A one-dimensional cluster ABC with contact forces

The real line holds one particle A of mass 2, one particle B of mass 2 and one particle C of mass 3. H = Σpᵢ²/2mᵢ + Σgᵢⱼδ(xᵢ − xⱼ) over three pairs (ħ = 1), where g(AB) = 1, g(AC) = −1 and g(BC) = −2. Is ABC stable, and where is the bottom E of its spectrum?

Decimal bounds, including those on the margin of stability, are rounded outwards (lower ones down, upper ones up). Percentages come from the printed bounds.

A pair of reduced mass μ has the cusp exp(−κ|x|), with κ = −μg: κ(AB) = −1 × 1 = −1, κ(AC) = 1 × 6/5 = 6/5 and κ(BC) = 2 × 6/5 = 12/5. So AC is bound at −½ × 6/5 × 1 = −3/5 and BC is bound at −½ × 12/5 × 2 = −12/5.

Hall–Post: the internal kinetic energy is the sum of the pairs' relative ones with weights (mᵢ + mⱼ)/7, and each weight divides that pair's energy. Dropping the AB repulsion leaves E ≥ −(3/5)/(5/7) − (12/5)/(5/7) = −21/5 = −4.2000.

Barta: E is at least the least Hψ/ψ of any positive ψ. The product ψ of the three cusps cancels every δ, and decays in each gap at the rate a = Σκ of the pairs spanning it. With vᵢ = −∂ᵢ ln ψ/mᵢ, the three orderings up to reflection have
ordering | a | v | Hψ/ψ = −Σ½mv² | probability
ABC | 1/5, 18/5 | −1/10, −17/10, 6/5 | −1/100 − 289/100 − 54/25 = −253/50 | 7/26
ACB | 1/5, 7/5 | −1/10, −2/5, 7/10 | −1/100 − 6/25 − 49/100 = −37/50 | 9/13
BAC | 7/5, 18/5 | −7/10, −11/10, 6/5 | −49/100 − 121/100 − 54/25 = −193/50 | 1/26
The least value, in ABC, proves E ≥ −253/50 = −5.0600. The probabilities go as 1/Πa, and averaging gives E ≤ −263/130 ≤ −2.0230.

The v need not be a gradient. Squaring ∂ᵢ + mᵢvᵢ proves E ≥ −max Σ½mv² whenever the separation speeds of two neighbours, before and after their exchange, add up to at least −2g: −2 for AB, 2 for AC and 4 for BC. The optimum rounds to this, with v reversed and negated in mirror images.
ordering | v | Σ½mv²
ABC | −0.09, −1.21, 0.87 | 2.60755
ACB | −0.51, −0.56, 1.36 | 2.5801
BAC | −0.25, −1.13, 0.92 | 2.609
In ABC, for instance, AB has −1.12 − 0.88 = −2 with BAC and BC has 2.08 + 1.92 = 4 with ACB. Hence E ≥ −2.609.

For an upper bound, let the rate in a gap depend freely on the two groups that it separates: a = 0.23 for A–BC, 2.3 for B–AC and 2.7 for C–AB.
ordering | probability, rounded to sum to 1 | v | Σ½mv² | contacts Σga
ABC | 0.4398 | −0.115, −1.235, 0.9 | 2.753 | 0.23 − 5.4 = −5.17
ACB | 0.5162 | −0.115, −0.69, 1.15 | 2.050 | −0.23 − 4.6 = −4.83
BAC | 0.0440 | −1.15, −0.2, 0.9 | 2.578 | 2.3 − 2.7 = −0.4
The unrounded entries give E ≤ −2.4022, and sums of 3, 8 and 24 such functions give −2.4227, −2.4546 and −2.4580 (0.68 s).

Against E ≤ −2.4580, relative gaps are 71% for Hall–Post, 106% for Barta and 5.6% for the unrounded v, whose bound is −2.5965 (9 ms). Dropping the AB repulsion lowers that to −3.087. Uncertified, the optimum's multipliers (and the trial state) give probability 0.413 (0.492) to ACB, 0.432 (0.428) to ABC and 0.155 (0.080) to BAC, while ⟨δ⟩ is 0.15 (0.27) for AB, 0.85 (0.50) for AC and 2.25 (2.35) for BC.

Thresholds are −12/5 for A + BC, −3/5 for B + AC and 0 for C + AB. So ABC is stable, by at least 0.0580 and at most 0.1965, against A + BC.